Bottom of the lowest band, from local energies, in a base-centred orthorhombic lattice with space group Aem2

A particle in the infinite continuum has H = −∇² + V, where

V = −3 C₁ + 3 C₂ − 2 C₃
C₁ = cos x
C₂ = sin x sin y cos z
C₃ = sin 2z

The coordinates are the phases bᵢ·r of the conventional cell's reciprocal basis, so ∇² = ∂x² + 0.75∂y² + 1.25∂z², with energies in units of ħ²b₁²/2m. Reciprocal vectors G = (h, j, l) have integer entries with j + l even, and |G|² = h² + 0.75j² + 1.25l². Bound the least energy E₀, which is measured from V's mean.

Bounds are rounded outwards (lower ones down, upper ones up). Percentages come from the printed numbers.

Term by term V ≥ −(3×1 + 3×1 + 2×1) = −8, and subdividing the cell proves V ≥ v = −5.77. To improve on E₀ ≥ −5.77, write H = (∇ + ∇S)†·(∇ + ∇S) + ε, with S real and periodic. Here ε = V + ∇²S − |∇S|² is the local energy of exp(−S). The first term is nonnegative and annihilates exp(−S), so min ε ≤ E₀ ≤ max ε (Barta).

Build S from C₁, C₂ and C₃. Each symmetrized wave C below has −∇²C = tC, so its coefficient in ∇Cᵢ·∇Cⱼ is that in CᵢCⱼ times (tᵢ + tⱼ − t)/2.

wave | t | size at most
C₁ | 1 | 1
C₂ | 3 | 1
C₃ | 5 | 1
C₄ = sin x sin y sin z | 3 | 1
C₅ = cos 2y | 3 | 1
C₆ = cos 2x | 4 | 1
C₇ = cos 2z | 5 | 1
C₈ = sin 2x sin y cos z | 6 | 1
C₉ = cos x sin 2z | 6 | 1
C₁₀ = cos 2x cos 2y | 7 | 1
C₁₁ = cos 2y cos 2z | 8 | 1
C₁₂ = cos 2x cos 2z | 9 | 1
C₁₃ = cos 2x cos 2y cos 2z | 12 | 1
C₁₄ = sin x sin y sin 3z | 13 | 1
C₁₅ = cos 4z | 20 | 1

C₁² = 1/2 + (1/2) C₆, so |∇C₁|² = 1/2 − (1/2) C₆
C₁C₂ = (1/2) C₈, so ∇C₁·∇C₂ = −(1/2) C₈
C₁C₃ = C₉, so ∇C₁·∇C₃ = 0
C₂² = 1/8 − (1/8) C₅ − (1/8) C₆ + (1/8) C₇ + (1/8) C₁₀ − (1/8) C₁₁ − (1/8) C₁₂ + (1/8) C₁₃, so |∇C₂|² = 3/8 − (3/16) C₅ − (1/8) C₆ + (1/16) C₇ − (1/16) C₁₀ + (1/8) C₁₁ + (3/16) C₁₂ − (3/8) C₁₃
C₂C₃ = (1/2) C₄ + (1/2) C₁₄, so ∇C₂·∇C₃ = (5/4) C₄ − (5/4) C₁₄
C₃² = 1/2 − (1/2) C₁₅, so |∇C₃|² = 5/2 + (5/2) C₁₅

For S = s₁C₁ + s₂C₂ + s₃C₃, ε has mean −0.5 s₁² − 0.375 s₂² − 2.5 s₃², and its terms include C₁ times −3 − s₁, C₂ times 3 − 3 s₂ and C₃ times −2 − 5 s₃.

The coefficients −3, 1 and −0.4 would make ∇²S cancel V. Tuned for a term-by-term estimate, S = −0.18 C₁ + 0.64 C₂ − 0.18 C₃ gives
ε = −0.2508 − 2.82 C₁ + 1.08 C₂ − 1.1 C₃ + 0.288 C₄ + 0.0768 C₅ + 0.0674 C₆ − 0.0256 C₇ − 0.1152 C₈ + 0.0256 C₁₀ − 0.0512 C₁₁ − 0.0768 C₁₂ + 0.1536 C₁₃ − 0.288 C₁₄ − 0.081 C₁₅.
The waves add up to at most 6.250 in size, so E₀ ≥ −6.51, which is no better than v.

Tuned for the true minimum, S = −0.82 C₁ + 0.47 C₂ − 0.29 C₃ gives
ε = −0.6292875 − 2.18 C₁ + 1.59 C₂ − 0.55 C₃ + 0.34075 C₄ + 0.04141875 C₅ + 0.3638125 C₆ − 0.01380625 C₇ − 0.3854 C₈ + 0.01380625 C₁₀ − 0.0276125 C₁₁ − 0.04141875 C₁₂ + 0.0828375 C₁₃ − 0.34075 C₁₄ − 0.21025 C₁₅.
Subdivision proves −3.22 ≤ ε ≤ 3.1 everywhere.

Since min ε is concave in S, it can be maximized numerically, and then proved by subdivision. The listed waves join S in order of their terms' sizes in the last ε above. The shortfall is measured from the upper end of −2.3949 ≤ E₀ ≤ −2.3948, which Ritz's method and a Schur complement give in 504 fully symmetric functions (the ground state is positive, so it has that symmetry).

waves in S | rounded coefficients of C₁, C₂, C₃ | E₀ ≥ | relative shortfall | time
C₁, C₂ and C₃ | −0.82, 0.47, −0.29 | −3.214 | 34% | 61 ms
+ C₆, C₈ | −1.2, 0.49, −0.29 | −3.050 | 27% | 0.1 s
+ C₄, C₁₄, C₁₅ | −1.2, 0.66, −0.35 | −2.720 | 14% | 0.5 s
+ C₅, C₇, C₉, C₁₀, C₁₁, C₁₂, C₁₃ | −1.2, 0.69, −0.34 | −2.557 | 6.8% | 0.7 s
+ 15 more from the previous row's ε | −1.4, 0.73, −0.35 | −2.469 | 3.1% | 1.3 s

Add one wave to C₁, C₂ and C₃ and optimize again, for six of the twelve others. C₄ with a rounded coefficient of 0.10 gives E₀ ≥ −2.976 (removing 29% of the shortfall), C₆ with 0.094 gives −3.051 (20%), C₈ with 0.086 gives −3.176 (4.6%), C₁₄ with −0.036 gives −2.998 (26%) and C₁₅ with −0.019 gives −3.036 (22%). C₁₃ removes little or nothing.

Second-order perturbation theory gives −3²×(1/2)/1 − 3²×(1/8)/3 − 2²×(1/2)/5 ≈ −5.275, which is provably too low, by about 120% of |E₀|.